The Neumann gap of a polyomino of 19 squares

· · · A · · ·
· · B C D E ·
· F G H I J K
· L M N O · ·
P Q R S · · ·

With ∂ψ/∂n = 0 on the boundary of these 19 unit squares, the continuum −∇² has λ₁ = 0. Bound λ₂. Where does the comparison with a graph lose?

Bounds are rounded outwards (lower ones down, upper ones up). Widths come from the printed bounds.

Let m be the mean of ψ on a square. Over adjacent pairs, Σ(m − m′)² ≤ ∫|∇ψ|², and the variance within the squares is at most ∫|∇ψ|²/π². Adding the variances between and within them gives 1/λ₂ ≤ 1/a + 1/π², where a is the gap of the squares' graph Laplacian.

Dropping BG, DI, EJ, LM, MN, NO, QR and RS leaves a tree. Join every pair of squares by its path. By Cauchy–Schwarz, 19/a is at most the largest total length of the paths through one link.

link | smaller side | sizes | each side's summed distances to it | total length
GH | FGLMPQR | 7, 12 | 13, 21 | 7×12 + 12×13 + 7×21 = 387
CH | ABCDE | 5, 14 | 5, 31 | 5×14 + 14×5 + 5×31 = 295
FG | FLPQ | 4, 15 | 6, 36 | 4×15 + 15×6 + 4×36 = 294
HI | IJKO | 4, 15 | 4, 33 | 4×15 + 15×4 + 4×33 = 252
FL | LPQ | 3, 16 | 3, 51 | 3×16 + 16×3 + 3×51 = 249
LQ | PQ | 2, 17 | 1, 67 | 2×17 + 17×1 + 2×67 = 185
IJ | JK | 2, 17 | 1, 49 | 2×17 + 17×1 + 2×49 = 149
CD | DE | 2, 17 | 1, 47 | 2×17 + 17×1 + 2×47 = 145
GM | MR | 2, 17 | 1, 43 | 2×17 + 17×1 + 2×43 = 137
HN | NS | 2, 17 | 1, 38 | 2×17 + 17×1 + 2×38 = 127
PQ | P | 1, 18 | 0, 84 | 18 + 84 = 102
JK | K | 1, 18 | 0, 66 | 18 + 66 = 84
DE | E | 1, 18 | 0, 64 | 18 + 64 = 82
MR | R | 1, 18 | 0, 60 | 18 + 60 = 78
NS | S | 1, 18 | 0, 55 | 18 + 55 = 73
IO | O | 1, 18 | 0, 51 | 18 + 51 = 69
AC | A | 1, 18 | 0, 49 | 18 + 49 = 67
BC | B | 1, 18 | 0, 49 | 18 + 49 = 67

So a ≥ 19/387 and λ₂ ≥ 0.0488. The full Laplacian has the diagonal (1, 2, 4, 3, 2, 2, 4, 4, 4, 3, 1, 3, 4, 4, 2, 1, 3, 3, 2). With 0.233 taken off it, the pivots are 0.767, 1.77, 1.90, 2.24, 1.32, 1.77, 2.41, 2.27, 2.27, 0.999, −0.234, 2.15, 3.07, 3.88, 2.46, 0.767, 0.877, 0.761, 0.023. Only K's is negative, so a > 0.233 and λ₂ ≥ 0.227. From above, try a bilinear ψ with these corner values:

  ·   ·   ·   8   8   ·   ·   ·
  ·   ·   1   5   9  16  18   ·
  · −10  −5   1   8  15  20  24
  · −12 −10  −4   3  11  21  24
−24 −19 −14  −8  −2   4   ·   ·
−23 −21 −16 −10  −8   ·   ·   ·

Summed from A to S, ∫|∇ψ|² = (46 + 304 + 228 + 300 + 84 + 156 + 366 + 444 + 460 + 376 + 76 + 264 + 312 + 376 + 514 + 84 + 174 + 240 + 208)/6 = 2506/3, ∫ψ² = (2044 + 160 + 1302 + 5334 + 10752 + 3156 + 912 + 366 + 3310 + 10282 + 17860 + 6936 + 3072 + 460 + 832 + 17070 + 11112 + 5304 + 1864)/36 = 25532/9 and ∫ψ = −1/4. Without its mean, ψ gives λ₂ ≤ 0.295. On triangles of diameter h, Crouzeix–Raviart elements with Liu's correction, and conforming linear ones, give these lower and upper bounds:

h | edges | lower | upper | width/upper | time
1 | 126 | 0.248 | 0.294 | 16% | 10 ms
1/2 | 480 | 0.260 | 0.278 | 6.5% | 20 ms
1/4 | 1872 | 0.2648 | 0.2714 | 2.4% | 50 ms
1/8 | 7392 | 0.2667 | 0.2693 | 0.97% | 0.4 s (also bounding λ₃ to λ₆)

Test each step on an accurate normalized trial state, of energy 0.2679 (uncertified). Its Σ(m − m′)² is 0.230, which is 86% of that energy. Its means carry 97.9% of the norm, and their Rayleigh quotient on the graph is 0.235, against a ≈ 0.234. The largest jumps in m are 0.15 at IJ, 0.13 at HI, 0.13 at NO and 0.12 at GH.